Certifying the spin gap of phenazine in the Hubbard model

The molecule is C₁₂H₈N₂, with the SMILES c1ccc2nc3ccccc3nc2c1. Its 14 heavy atoms, numbered in that order, have one π orbital each, and the 16 bonds are 1–2–…–14, 1–14, 4–13 and 6–11. The Hamiltonian is H = −t Σ hᵢⱼ + Σ εᵢnᵢ + U Σ nᵢ↑nᵢ↓, where hᵢⱼ = Σσ (c†ᵢσ cⱼσ + h.c.) hops along a bond. Here t = 1 and U = 2, so energies are in units of t. The site energy εᵢ is −0.5 on nitrogens 5 and 12, and 0 elsewhere.

For 14 π electrons in this finite lattice model, E(M) is the lowest energy with Sᶻ = M, that is, with total spin at least M. Is the ground state a singlet, and by what margin?

Bounds are rounded outwards (lower ones down, upper ones up). Gaps and percentages come from the rounded numbers.

The Hückel levels are −2.524, −2, −1.612, −1.474, −1 (twice), −0.585, 0.208, 1 (twice), 1.290, 1.362, 2 and 2.336, so 14 free electrons close a shell below a gap of 0.793. Atom by atom, the frontier orbitals are (0.22, −0.22, −0.36, 0.02, 0.38, 0.02, −0.36, −0.22, 0.22, 0.36, −0.02, −0.38, −0.02, 0.36) at −0.585 and (0.22, 0.22, −0.26, −0.16, 0.46, −0.16, −0.26, 0.22, 0.22, −0.26, −0.16, 0.46, −0.16, −0.26) at 0.208.

Free electrons have −20.39 at M = 0 and −19.60 at M = 1. With the interaction, matrix-product states of bond dimension 200 give E(0) ≤ −14.286 and E(1) ≤ −13.674.

The trial states suggest Δ = E(1) − E(0) ≈ 0.612, but a positive lower bound on Δ needs a lower bound on E(1) above −14.286. We minimize ⟨H⟩ over moments for which ⟨A†B⟩ is a positive semidefinite matrix, and verify the dual solution in interval arithmetic. The sector enters as ⟨A†Z⟩ = 0 for Z = Σnᵢ − 14 and, for M = 1, the total Sᶻ − 1. Moments are averaged over the four permutations of the atoms that preserve H. Rung 0 draws A and B from 1, cᵢσ, nᵢ, nᵢ↑nᵢ↓, cᵢ↑cᵢ↓ and the spins Sᵢ, and each later rung adds a family, all together with adjoints, spin-rotated images and i ↔ j.

rung | added | moments | seconds | E(0) ≥ | E(1) ≥ | Δ ≥ | Δ ≤
0 | – | 194 and 346 | 0.4 | −20.314 | −19.486 | −5.200 | 6.640
1 | nᵢ↓cᵢ↑ on the 14 atoms | 268 and 494 | 0.6 | −14.869 | −14.363 | −0.077 | 1.195
2 | Sᶻᵢcⱼ↑ + S⁻ᵢcⱼ↓ on the 16 bonds | 586 and 1146 | 2.8 | −14.562 | −14.015 | 0.271 | 0.888
3 | Sᶻᵢcₖ↑ + S⁻ᵢcₖ↓ on the 22 pairs i, k two bonds apart | 1363 and 2816 | 22 | −14.469 | −13.945 | 0.341 | 0.795
4 | c†ᵢσ cⱼσ′ and cᵢσ cⱼσ′ on the 16 bonds | 1716 and 3731 | 45 | −14.462 | −13.935 | 0.351 | 0.788

Rung 2 is the first to prove Δ > 0, and the last bracket is 71% as wide as the expected gap. So the ground state is a singlet, and these bounds put every other spin at least 0.351 higher. The differences of each rung's two lower bounds, 0.506, 0.547, 0.524 and 0.527 from rung 1 on, are only estimates. At rung 2, a rotation-invariant mixture with only ⟨S²⟩ ≥ 2 has 586 moments and gives E(1) ≥ −14.562, a loss of 0.547.

Some uncertified moments at rung 4, beside the symmetry-averaged trial states', are:

moment | M = 0, optimum | M = 0, trial | M = 1, optimum | M = 1, trial
⟨Sᶻ₁⟩ | 0.000 | 0.000 | 0.047 | 0.039
⟨Sᶻ₃⟩ | 0.000 | 0.000 | 0.103 | 0.105
⟨Sᶻ₄⟩ | 0.000 | 0.000 | 0.002 | −0.012
⟨Sᶻ₅⟩ | 0.000 | 0.000 | 0.196 | 0.236
⟨h₁₂⟩ | 1.108 | 1.099 | 1.244 | 1.305
⟨h₁,₁₄⟩ | 1.368 | 1.399 | 1.153 | 1.132
⟨h₃₄⟩ | 1.030 | 1.009 | 1.105 | 1.152
⟨h₄₅⟩ | 1.139 | 1.149 | 1.000 | 0.958
⟨h₄,₁₃⟩ | 0.938 | 0.963 | 0.963 | 0.982

For other values of U the first rungs give these lower bounds on Δ.

U | E(0) ≤ | E(1) ≤ | difference | rung 1 | rung 2
1 | −17.103 | −16.401 | 0.702 | 0.462 | 0.573
4 | −10.089 | −9.678 | 0.411 | −0.976 | −0.315
8 | −6.099 | −5.905 | 0.194 | −1.288 | −0.602
16 | −3.643 | −3.547 | 0.096 | −0.843 | −0.407